What an optimal T2′ certificate looks like

Example 1: the anion CNO⁻ (SMILES [C-]1=NO1) with its C–O bond stretched to 1.90 Å, in def2-SVP

The anion CNO⁻ (SMILES [C-]1=NO1), with its C–O bond stretched from 1.46 to 1.90 Å. Its nuclei are fixed at these points, in Å:
C 0.846 0.614 0
N −0.417 0.529 0
O −0.27 −0.923 0
We keep 16 electrons in 39 localized RHF/def2-SVP orbitals, and freeze 6 core electrons. Filled in Hartree–Fock: 1 = sp(C), 2 = σ(C–N), 3 = πz(C–N), 4 = sp(N), 5 = σ(N–O), 6 = s(O), 7 = p(O), 8 = pz(O). Empty: 9 = σ*(C–N), 10 = πz*(C–N), 11 = σ*(C–O), 12 = σ*(N–O). Outer (empty, and beyond the valence shells): 13–21 = s, px, py, pz, dxy, dyz, dz², dxz, dx²−y² on C; 22–30 = s, px, py, pz, dxy, dyz, dz², dxz, dx²−y² on N; 31–39 = s, px, py, pz, dxy, dyz, dz², dxz, dx²−y² on O.

H is the Hamiltonian in these orbitals, defined by its integrals rounded to doubles, and E₀ is its lowest singlet energy, in this finite basis and not the continuum. Energies are in millihartree, measured from the Hartree–Fock energy, rounded to −166.86030 hartree. Hartree–Fock means the solution that our iterations reach, which need not be the lowest. Bounds are proved, rounding errors included, and other numbers are only computed. The bounds are rounded outwards, and the windows between them come from the printed numbers. A solve can stop short of its optimum, usually by under 0.1 millihartree, so two solves of the same program can differ slightly.

A lower bound L comes from a semidefinite program that writes H − L as a sum of squares, plus terms that vanish at this electron number and spin. The P, Q and G conditions supply the squares O†O in which O is a sum of terms a_p a_q (P), of terms a†_p a†_q (Q), or of terms a†_p a_q and a constant (G). The T2′ condition supplies (C + u)†(C + u) + (C + v)(C + v)†, whose three-body parts cancel. Here C is a sum of cubic terms a†_p a_q a_r, and u and v are sums of single annihilators. We use the doublet part of T2′, in which C has spin ½ and is a sum of terms E_pq a_r, where E_pq = a†_p↑ a_q↑ + a†_p↓ a_q↓. The dual program minimizes the energy over one- and two-electron density matrices that give the vanishing terms a zero mean and no allowed square a negative one. No real state need have these relaxed density matrices. A square's mean is a quadratic form in its coefficients, so each condition says that this form's matrix has no negative eigenvalue. To write it, we normal-order the terms with respect to Hartree–Fock, and count distinct products of spin-orbital operators as orthonormal.

An upper bound comes from a trial state, for which we try two or more choices of orbitals and starting point, suggested by a rough solve with T2′, and keep the most promising. Apart from the bound, we compute the state's second-order perturbation correction, from a random sample of its terms if there are too many to sum. After the rough solve, each solve starts near the trial state's density matrices or from an earlier solution, so a relaxed value that hardly affects the lower bound can stay too close to the trial state's.

A selected-CI trial state of about 500,000 determinants in localized orbitals gives E₀ ≤ −479.6, and second-order perturbation theory would lower its energy by 19.8. P, Q and G give E₀ ≥ −661.6, so the window between the bounds is 182.0 wide. Adding T2′ gives E₀ ≥ −508.9, a window of 29.3.

Where the energy is. The pair energy of two occupied orbitals is the mean of the terms of H that move an electron from each into the empty orbitals.
pair (a selection) | in the trial state | relaxed, with P, Q and G | relaxed, with T2′ too
1,1: sp(C), sp(C) | −25.5 | −36.7 | −27.4
2,3: σ(C–N), πz(C–N) | −27.3 | −36.5 | −29.3
3,3: πz(C–N), πz(C–N) | −29.2 | −36.3 | −30.3
4,4: sp(N), sp(N) | −20.9 | −32.9 | −22.7
5,5: σ(N–O), σ(N–O) | −24.8 | −35.4 | −25.8
5,7: σ(N–O), p(O) | −28.0 | −35.5 | −30.1
7,8: p(O), pz(O) | −27.5 | −30.8 | −29.2

Where the slack is. The certificate isn't unique, since a conserved quantity such as N̂ times an annihilator can be moved between C and u and v. We move all of those out of C, which makes its coefficients traceless. A block's weight is the sum of its squared coefficients, its rank counts its orthogonal squares that weigh over 1 millihartree, and its slack is the mean of its squares in the trial state. The slacks add up to the window, apart from rounding. A spin multiplet of squares counts once in the rank, and in full in the weight. With T2′, the ranks can depend on how many squares our solver starts with, and need not be what the optimum requires. With P, Q and G alone:
block | rank | weight | slack
singlet P | 490 | 50000 | 28.59
triplet P | 388 | 110000 | 21.44
singlet Q | 24 | 1800 | 9.14
triplet Q | 3 | 310 | 1.97
singlet G | 249 | 75000 | 92.14
triplet G | 155 | 34000 | 28.63
With T2′:
block | rank | weight | slack
singlet P | 130 | 9200 | 0.48
triplet P | 74 | 4700 | 0.03
singlet Q | 4 | 290 | 0.16
triplet Q | 0 | under 1 | 0.00
singlet G | 24 | 7200 | 4.19
triplet G | 5 | 77 | 0.00
T2′ | 47 | 110000 | 24.37

Dressed annihilators. The Hartree–Fock state is annihilated by a_s if s is empty and by a†_s if s is filled. So call a_s the leading term of s, in u if s is empty and in v if it is filled. Let Z be the Gram matrix of the T2′ squares' coefficients, shared equally between the two spins, and let W be its block on the leading terms. Column s of Z W⁻¹ defines a square τ_s with the coefficient 1 on the leading term of s and 0 on the other leading terms. Here W is nearly singular, so in forming the τ_s we don't count the leading term of 11. With no repulsion, W could be f − μ on the empty orbitals and μ − f on the filled ones, for the Fock matrix f and a Fermi level μ. The table compares them, for the valence orbitals and one outer orbital of each type. It then gives, in thousandths, the trial state's mean of the leading term's square alone (n_s or 1 − n_s, for one spin), its mean of τ_s, and the mean of τ_s at the relaxed density matrices of P, Q and G, where a negative value is a violation. We start the solver with each W_ss near |f_ss − μ|. We stop it once the bound has settled, so a W_ss that hardly affects the bound can still be well off its optimal value.
orbital (a selection) | f_ss | W_ss | leading term alone | τ_s | τ_s, relaxed
1 sp(C) | −298 | 229 | 24.0 | 2.03 | −10.5
2 σ(C–N) | −799 | 650 | 14.4 | 1.23 | −12.0
3 πz(C–N) | −220 | 198 | 44.1 | 2.50 | −12.2
4 sp(N) | −384 | 290 | 16.2 | 1.85 | −6.4
5 σ(N–O) | −561 | 494 | 33.1 | 1.92 | −24.0
6 s(O) | −748 | 609 | 11.3 | 0.95 | −9.4
7 p(O) | −206 | 143 | 36.7 | 5.05 | −8.8
8 pz(O) | −204 | 111 | 15.6 | 2.98 | 22.1
9 σ*(C–N) | 1096 | 625 | 12.8 | 0.81 | −6.2
10 πz*(C–N) | 474 | 84 | 44.1 | 3.85 | −18.3
11 σ*(C–O) | 465 | 61 | 42.4 | – | –
12 σ*(N–O) | 699 | 211 | 29.4 | 2.32 | −16.3
13 outer s(C) | 814 | 446 | 5.1 | 0.50 | −0.5
14 outer px(C) | 893 | 525 | 2.9 | 0.33 | −0.3
17 outer dxy(C) | 2502 | 1968 | 1.6 | 0.17 | −1.2
22 outer s(N) | 1485 | 1038 | 3.4 | 0.29 | −0.6
23 outer px(N) | 1386 | 955 | 3.3 | 0.31 | −0.7
26 outer dxy(N) | 2971 | 2418 | 1.7 | 0.18 | −1.5
31 outer s(O) | 1775 | 1263 | 4.5 | 0.29 | −1.1
32 outer px(O) | 1642 | 1126 | 5.8 | 0.32 | −1.4
35 outer dxy(O) | 3364 | 2761 | 1.7 | 0.12 | −1.3

Off the diagonal:
orbitals (a selection) | f_st | W_st
5,6 (occupied) | −287 | 231
2,5 (occupied) | −216 | 177
2,4 (occupied) | −148 | 132
1,2 (occupied) | −119 | 105
20,29 (empty) | 544 | 499
17,26 (empty) | 508 | 470
22,28 (empty) | −455 | −420
27,36 (empty) | 377 | 338

Double excitations. If the state has the amplitude t on the excitation i↑ j↓ → a↑ b↓, then to first order τ_a needs the term −t E_bj a_i and τ_i the term t E_jb a_a, in order to vanish on it. First-order perturbation theory with the diagonal of f gives t = −(ai|bj)/Δ, where Δ = f_aa + f_bb − f_ii − f_jj. The trial state's counterpart is ⟨a†_a↑ a†_b↓ a_j↓ a_i↑⟩.
i,j → a,b (a selection) | (ai|bj) | Δ | first-order t | trial state | coefficient in τ_a | in τ_i
1,1 → 10,10: sp(C), sp(C) → πz*(C–N), πz*(C–N) | 59 | 1544 | −0.038 | −0.049 | 0.064 | −0.076
1,1 → 11,11: sp(C), sp(C) → σ*(C–O), σ*(C–O) | 76 | 1526 | −0.050 | −0.074 | – | −0.105
1,1 → 13,13: sp(C), sp(C) → outer s(C), outer s(C) | 63 | 2224 | −0.028 | −0.034 | 0.038 | −0.031
1,1 → 14,14: sp(C), sp(C) → outer px(C), outer px(C) | 57 | 2382 | −0.024 | −0.028 | 0.029 | −0.017
2,2 → 9,9: σ(C–N), σ(C–N) → σ*(C–N), σ*(C–N) | 159 | 3790 | −0.042 | −0.046 | 0.049 | −0.044
2,3 → 9,10: σ(C–N), πz(C–N) → σ*(C–N), πz*(C–N) | 118 | 2589 | −0.046 | −0.044 | 0.050 | −0.044
3,3 → 10,10: πz(C–N), πz(C–N) → πz*(C–N), πz*(C–N) | 153 | 1388 | −0.110 | −0.143 | 0.157 | −0.153
3,5 → 10,11: πz(C–N), σ(N–O) → πz*(C–N), σ*(C–O) | 56 | 1720 | −0.033 | −0.029 | 0.044 | −0.041
4,4 → 10,10: sp(N), sp(N) → πz*(C–N), πz*(C–N) | 48 | 1716 | −0.028 | −0.030 | 0.036 | −0.052
5,5 → 11,11: σ(N–O), σ(N–O) → σ*(C–O), σ*(C–O) | 52 | 2052 | −0.025 | −0.028 | – | −0.034
5,5 → 12,12: σ(N–O), σ(N–O) → σ*(N–O), σ*(N–O) | 185 | 2520 | −0.073 | −0.088 | 0.091 | −0.093
5,7 → 11,11: σ(N–O), p(O) → σ*(C–O), σ*(C–O) | 38 | 1697 | −0.022 | −0.037 | – | −0.034
6,6 → 12,12: s(O), s(O) → σ*(N–O), σ*(N–O) | 72 | 2894 | −0.025 | −0.028 | 0.028 | −0.043
7,5 → 11,12: p(O), σ(N–O) → σ*(C–O), σ*(N–O) | 62 | 1931 | −0.032 | −0.046 | – | −0.054
7,7 → 11,11: p(O), p(O) → σ*(C–O), σ*(C–O) | 65 | 1342 | −0.048 | −0.070 | – | −0.077
7,7 → 32,32: p(O), p(O) → outer px(O), outer px(O) | 132 | 3696 | −0.036 | −0.034 | 0.042 | −0.016
8,8 → 34,34: pz(O), pz(O) → outer pz(O), outer pz(O) | 156 | 3502 | −0.045 | −0.048 | 0.050 | −0.013

Other terms. These are the largest coefficients of E_pq a_r in some of the τ_s. Before each we give the integral (sr|pq), to which its product with a†_s contributes.

τ_1, led by sp(C):
p,q,r | (sr|pq) | coefficient
14,14,1: outer px(C), outer px(C), sp(C) | 443 | −0.20
1,1,1: sp(C), sp(C), sp(C) | 620 | −0.17
15,15,1: outer py(C), outer py(C), sp(C) | 429 | −0.14
13,13,1: outer s(C), outer s(C), sp(C) | 407 | −0.13
13,14,1: outer s(C), outer px(C), sp(C) | 86 | −0.12
14,14,14: outer px(C), outer px(C), outer px(C) | −16 | −0.12
21,21,1: outer dx²−y²(C), outer dx²−y²(C), sp(C) | 597 | −0.12
9,21,1: σ*(C–N), outer dx²−y²(C), sp(C) | −62 | 0.12

τ_12, led by σ*(N–O):
p,q,r | (sr|pq) | coefficient
6,6,7: s(O), s(O), p(O) | 35 | 0.11
4,4,5: sp(N), sp(N), σ(N–O) | 143 | 0.11
38,38,7: outer dxz(O), outer dxz(O), p(O) | 32 | 0.10
7,7,7: p(O), p(O), p(O) | 31 | 0.10
6,6,5: s(O), s(O), σ(N–O) | −178 | −0.10
37,37,7: outer dz²(O), outer dz²(O), p(O) | 30 | 0.09
8,8,7: pz(O), pz(O), p(O) | 30 | 0.09
6,6,6: s(O), s(O), s(O) | 52 | 0.09

How the squares rebuild H. The term a†_s↑ a†_p↓ a_q↓ a_r↑ has the coefficient (sr|pq) in H. The T2′ squares supply it through products of a cubic term with a single operator from u or v, which can carry any of the four indices, and through products of two cubic terms. Up to rounding, the parts in each row add up to the integral.
integral (a selection) | value | single s | single r | single p | single q | two cubic terms | P | Q and G
(2,9|2,9) | 159 | 27 | 35 | 27 | 35 | 6 | 4 | 25
(5,12|5,12) | 185 | 42 | 21 | 42 | 21 | 22 | 3 | 33
(6,7|6,7) | 125 | 41 | 3 | 41 | 3 | 2 | 1 | 33
(6,7|31,32) | 95 | 44 | 9 | 4 | 16 | 15 | 0 | 6
(6,8|6,8) | 139 | 30 | 5 | 30 | 5 | 4 | 1 | 65
(6,8|7,38) | 103 | 12 | 1 | 2 | 75 | 3 | 0 | 9
(6,8|31,34) | 103 | 38 | 12 | 8 | 19 | 19 | 0 | 7
(6,8|37,8) | 124 | 0 | 3 | 87 | 3 | 6 | 0 | 25
(22,25|22,25) | 98 | 5 | 6 | 5 | 6 | 16 | 52 | 9
(31,34|31,34) | 98 | 8 | 15 | 8 | 15 | 29 | 16 | 7

Example 2: cyanoacetylene with its C1–C2 bond stretched to 1.40 Å, in def2-SVP

The definitions and methods carry over from above, with every symbol now referring to this example.

Cyanoacetylene (C₃HN, SMILES C#CC#N, with its heavy atoms numbered from the left), with its C1–C2 bond stretched from 1.20 to 1.40 Å. Its nuclei are fixed at these points, in Å:
C1 0 0 1.974
C2 0 0 0.574
C3 0 0 −0.791
N 0 0 −1.939
H 0 0 3.024
We keep 18 electrons in 57 localized RHF/def2-SVP orbitals, and freeze 8 core electrons. Filled in Hartree–Fock: 1 = σ(C1–C2), 2 = πx(C1–C2), 3 = πy(C1–C2), 4 = σ(C1–H), 5 = σ(C2–C3), 6 = σ(C3–N), 7 = πx(C3–N), 8 = πy(C3–N), 9 = sp(N). Empty: 10 = σ*(C1–C2), 11 = πx*(C1–C2), 12 = πy*(C1–C2), 13 = σ*(C1–H), 14 = σ*(C2–C3), 15 = σ*(C3–N), 16 = πx*(C3–N), 17 = πy*(C3–N). Outer (empty, and beyond the valence shells): 18–26 = s, px, py, pz, dxy, dyz, dz², dxz, dx²−y² on C1; 27–35 = s, px, py, pz, dxy, dyz, dz², dxz, dx²−y² on C2; 36–44 = s, px, py, pz, dxy, dyz, dz², dxz, dx²−y² on C3; 45–53 = s, px, py, pz, dxy, dyz, dz², dxz, dx²−y² on N; 54–57 = s, px, py, pz on H.

Energies are in millihartree, measured from the Hartree–Fock energy, rounded to −168.34565 hartree.

A selected-CI trial state of about 1 million determinants in localized orbitals gives E₀ ≤ −564.3, and second-order perturbation theory would lower its energy by 23.8. P, Q and G give E₀ ≥ −757.9, so the window between the bounds is 193.6 wide. Adding T2′ gives E₀ ≥ −602.1, a window of 37.8.

Where the energy is.
pair (a selection) | in the trial state | relaxed, with P, Q and G | relaxed, with T2′ too
1,1: σ(C1–C2), σ(C1–C2) | −16.7 | −27.0 | −18.3
1,2: σ(C1–C2), πx(C1–C2) | −26.3 | −35.1 | −28.9
2,3: πx(C1–C2), πy(C1–C2) | −40.3 | −48.4 | −43.2
3,3: πy(C1–C2), πy(C1–C2) | −27.7 | −34.2 | −29.3
4,4: σ(C1–H), σ(C1–H) | −25.9 | −35.3 | −27.8
5,5: σ(C2–C3), σ(C2–C3) | −19.5 | −31.8 | −21.2
6,8: σ(C3–N), πy(C3–N) | −22.9 | −32.0 | −25.1
7,8: πx(C3–N), πy(C3–N) | −40.0 | −48.2 | −42.8
8,8: πy(C3–N), πy(C3–N) | −24.7 | −31.8 | −25.9
9,9: sp(N), sp(N) | −22.2 | −32.5 | −24.0

Where the slack is. With P, Q and G alone:
block | rank | weight | slack
singlet P | 1133 | 93000 | 31.54
triplet P | 941 | 210000 | 23.20
singlet Q | 23 | 1300 | 6.65
triplet Q | 2 | 13 | 0.10
singlet G | 397 | 110000 | 99.82
triplet G | 234 | 50000 | 32.12
With T2′:
block | rank | weight | slack
singlet P | 350 | 22000 | 0.70
triplet P | 230 | 19000 | 0.05
singlet Q | 2 | 58 | 0.04
triplet Q | 0 | under 1 | 0.00
singlet G | 29 | 8500 | 4.17
triplet G | 5 | 88 | 0.00
T2′ | 66 | 160000 | 32.71

Dressed annihilators.
orbital (a selection) | f_ss | W_ss | leading term alone | τ_s | τ_s, relaxed
1 σ(C1–C2) | −924 | 479 | 18.1 | 1.48 | −14.9
2 πx(C1–C2) | −431 | 113 | 58.1 | 4.05 | −8.9
3 πy(C1–C2) | −431 | 113 | 58.1 | 4.06 | −8.8
4 σ(C1–H) | −824 | 406 | 15.6 | 1.30 | −10.4
5 σ(C2–C3) | −968 | 517 | 15.1 | 1.67 | −17.3
6 σ(C3–N) | −1189 | 699 | 11.2 | 0.98 | −9.4
7 πx(C3–N) | −513 | 168 | 38.2 | 3.07 | −12.7
8 πy(C3–N) | −513 | 168 | 38.2 | 3.08 | −12.7
9 sp(N) | −631 | 192 | 15.8 | 1.78 | −1.8
10 σ*(C1–C2) | 777 | 625 | 14.2 | 1.09 | −5.7
11 πx*(C1–C2) | 182 | 135 | 51.6 | 4.91 | −13.7
12 πy*(C1–C2) | 182 | 135 | 51.6 | 4.92 | −13.7
13 σ*(C1–H) | 606 | 496 | 8.7 | 0.71 | −1.6
14 σ*(C2–C3) | 843 | 686 | 9.6 | 1.13 | −6.6
15 σ*(C3–N) | 1138 | 963 | 9.3 | 0.69 | −4.2
16 πx*(C3–N) | 310 | 233 | 33.7 | 3.04 | −14.1
17 πy*(C3–N) | 310 | 233 | 33.7 | 3.04 | −14.1
18 outer s(C1) | 589 | 553 | 1.2 | 0.30 | −0.4
19 outer px(C1) | 693 | 606 | 2.2 | 0.33 | −0.4
22 outer dxy(C1) | 1941 | 1800 | 1.1 | 0.13 | −0.8
45 outer s(N) | 1421 | 1260 | 3.3 | 0.28 | −0.2
46 outer px(N) | 1082 | 941 | 2.1 | 0.27 | −0.5
49 outer dxy(N) | 2488 | 2306 | 1.4 | 0.13 | −0.9
54 outer s(H) | 476 | 368 | 0.7 | 0.23 | 0.2
55 outer px(H) | 1821 | 1616 | 0.7 | 0.08 | −0.2

Off the diagonal:
orbitals (a selection) | f_st | W_st
6,9 (occupied) | −153 | 132
1,4 (occupied) | −94 | 73
1,5 (occupied) | −91 | 72
5,6 (occupied) | −70 | 58
43,52 (empty) | 614 | 581
45,51 (empty) | 578 | 536
33,42 (empty) | −525 | −508
34,43 (empty) | 513 | 478

Double excitations.
i,j → a,b (a selection) | (ai|bj) | Δ | first-order t | trial state | coefficient in τ_a | in τ_i
1,1 → 10,10: σ(C1–C2), σ(C1–C2) → σ*(C1–C2), σ*(C1–C2) | 150 | 3402 | −0.044 | −0.053 | 0.052 | −0.045
1,2 → 10,11: σ(C1–C2), πx(C1–C2) → σ*(C1–C2), πx*(C1–C2) | 110 | 2314 | −0.048 | −0.048 | 0.052 | −0.043
2,1 → 10,11: πx(C1–C2), σ(C1–C2) → σ*(C1–C2), πx*(C1–C2) | 29 | 2314 | −0.013 | −0.026 | 0.022 | −0.022
2,2 → 11,11: πx(C1–C2), πx(C1–C2) → πx*(C1–C2), πx*(C1–C2) | 138 | 1226 | −0.113 | −0.153 | 0.187 | −0.134
2,3 → 11,12: πx(C1–C2), πy(C1–C2) → πx*(C1–C2), πy*(C1–C2) | 111 | 1226 | −0.091 | −0.087 | 0.123 | −0.090
3,2 → 11,12: πy(C1–C2), πx(C1–C2) → πx*(C1–C2), πy*(C1–C2) | 13 | 1226 | −0.011 | −0.042 | 0.044 | −0.030
4,4 → 13,13: σ(C1–H), σ(C1–H) → σ*(C1–H), σ*(C1–H) | 151 | 2860 | −0.053 | −0.068 | 0.066 | −0.054
5,5 → 14,14: σ(C2–C3), σ(C2–C3) → σ*(C2–C3), σ*(C2–C3) | 153 | 3622 | −0.042 | −0.052 | 0.054 | −0.046
6,6 → 15,15: σ(C3–N), σ(C3–N) → σ*(C3–N), σ*(C3–N) | 154 | 4654 | −0.033 | −0.037 | 0.036 | −0.033
6,7 → 15,16: σ(C3–N), πx(C3–N) → σ*(C3–N), πx*(C3–N) | 116 | 3150 | −0.037 | −0.036 | 0.038 | −0.033
7,7 → 11,16: πx(C3–N), πx(C3–N) → πx*(C1–C2), πx*(C3–N) | −12 | 1518 | 0.008 | 0.019 | −0.027 | 0.031
7,8 → 16,17: πx(C3–N), πy(C3–N) → πx*(C3–N), πy*(C3–N) | 119 | 1646 | −0.072 | −0.070 | 0.084 | −0.076
8,3 → 12,17: πy(C3–N), πy(C1–C2) → πy*(C1–C2), πy*(C3–N) | 13 | 1436 | −0.009 | −0.021 | 0.028 | −0.022
8,7 → 16,17: πy(C3–N), πx(C3–N) → πx*(C3–N), πy*(C3–N) | 15 | 1646 | −0.009 | −0.025 | 0.023 | −0.021
8,8 → 17,17: πy(C3–N), πy(C3–N) → πy*(C3–N), πy*(C3–N) | 149 | 1646 | −0.091 | −0.111 | 0.119 | −0.109
9,9 → 17,17: sp(N), sp(N) → πy*(C3–N), πy*(C3–N) | 56 | 1882 | −0.030 | −0.037 | 0.044 | −0.063
9,9 → 45,45: sp(N), sp(N) → outer s(N), outer s(N) | 70 | 4104 | −0.017 | −0.023 | 0.025 | −0.015
9,9 → 45,48: sp(N), sp(N) → outer s(N), outer pz(N) | −59 | 3836 | 0.015 | 0.020 | −0.022 | 0.007
9,9 → 48,48: sp(N), sp(N) → outer pz(N), outer pz(N) | 72 | 3568 | −0.020 | −0.026 | 0.029 | −0.013

Other terms.

τ_1, led by σ(C1–C2):
p,q,r | (sr|pq) | coefficient
10,10,1: σ*(C1–C2), σ*(C1–C2), σ(C1–C2) | 688 | −0.12
1,1,1: σ(C1–C2), σ(C1–C2), σ(C1–C2) | 709 | −0.10
24,24,1: outer dz²(C1), outer dz²(C1), σ(C1–C2) | 602 | −0.07
10,33,1: σ*(C1–C2), outer dz²(C2), σ(C1–C2) | −87 | 0.07
10,24,1: σ*(C1–C2), outer dz²(C1), σ(C1–C2) | 86 | −0.07
33,33,1: outer dz²(C2), outer dz²(C2), σ(C1–C2) | 592 | −0.06
14,33,1: σ*(C2–C3), outer dz²(C2), σ(C1–C2) | −70 | 0.06
25,25,1: outer dxz(C1), outer dxz(C1), σ(C1–C2) | 563 | −0.06

τ_2, led by πx(C1–C2):
p,q,r | (sr|pq) | coefficient
54,4,55: outer s(H), σ(C1–H), outer px(H) | −8 | 0.19
19,11,19: outer px(C1), πx*(C1–C2), outer px(C1) | 45 | −0.17
19,19,11: outer px(C1), outer px(C1), πx*(C1–C2) | 95 | −0.17
22,22,11: outer dxy(C1), outer dxy(C1), πx*(C1–C2) | 138 | −0.16
26,26,11: outer dx²−y²(C1), outer dx²−y²(C1), πx*(C1–C2) | 138 | −0.16
35,35,11: outer dx²−y²(C2), outer dx²−y²(C2), πx*(C1–C2) | −144 | 0.14
31,31,11: outer dxy(C2), outer dxy(C2), πx*(C1–C2) | −144 | 0.14
28,11,28: outer px(C2), πx*(C1–C2), outer px(C2) | −41 | 0.14

τ_8, led by πy(C3–N):
p,q,r | (sr|pq) | coefficient
53,53,17: outer dx²−y²(N), outer dx²−y²(N), πy*(C3–N) | −163 | 0.14
49,49,17: outer dxy(N), outer dxy(N), πy*(C3–N) | −163 | 0.14
47,47,17: outer py(N), outer py(N), πy*(C3–N) | −120 | 0.12
9,9,17: sp(N), sp(N), πy*(C3–N) | −165 | 0.12
50,50,17: outer dyz(N), outer dyz(N), πy*(C3–N) | −153 | 0.12
15,15,8: σ*(C3–N), σ*(C3–N), πy(C3–N) | 576 | −0.12
50,17,50: outer dyz(N), πy*(C3–N), outer dyz(N) | −45 | 0.12
47,47,8: outer py(N), outer py(N), πy(C3–N) | 437 | −0.12

τ_9, led by sp(N):
p,q,r | (sr|pq) | coefficient
9,9,9: sp(N), sp(N), sp(N) | 764 | −0.30
48,48,9: outer pz(N), outer pz(N), sp(N) | 535 | −0.28
51,51,9: outer dz²(N), outer dz²(N), sp(N) | 729 | −0.23
45,48,9: outer s(N), outer pz(N), sp(N) | −100 | 0.19
45,45,9: outer s(N), outer s(N), sp(N) | 497 | −0.18
52,52,9: outer dxz(N), outer dxz(N), sp(N) | 698 | −0.16
50,50,9: outer dyz(N), outer dyz(N), sp(N) | 698 | −0.16
47,47,9: outer py(N), outer py(N), sp(N) | 526 | −0.16

How the squares rebuild H.
integral (a selection) | value | single s | single r | single p | single q | two cubic terms | P | Q and G
(1,3|10,12) | 52 | 19 | 9 | 7 | 6 | 7 | 0 | 3
(4,13|57,13) | 84 | −27 | 3 | 5 | 11 | 33 | 31 | 27
(4,55|13,55) | −71 | −9 | −29 | 1 | −26 | 1 | −10 | 0
(5,14|5,14) | 153 | 24 | 36 | 24 | 36 | 6 | 9 | 19
(6,7|6,7) | 85 | 28 | 5 | 28 | 5 | 5 | 1 | 12
(6,7|6,52) | 55 | 9 | 1 | 10 | 29 | 2 | 0 | 5
(6,7|45,46) | 47 | 20 | 7 | 3 | 3 | 8 | 0 | 5
(6,15|6,15) | 154 | 23 | 38 | 23 | 38 | 6 | 4 | 23
(13,57|13,57) | 115 | −4 | 43 | −4 | 43 | −6 | 43 | −1
(36,37|36,37) | 79 | 1 | 0 | 1 | 0 | 13 | 61 | 3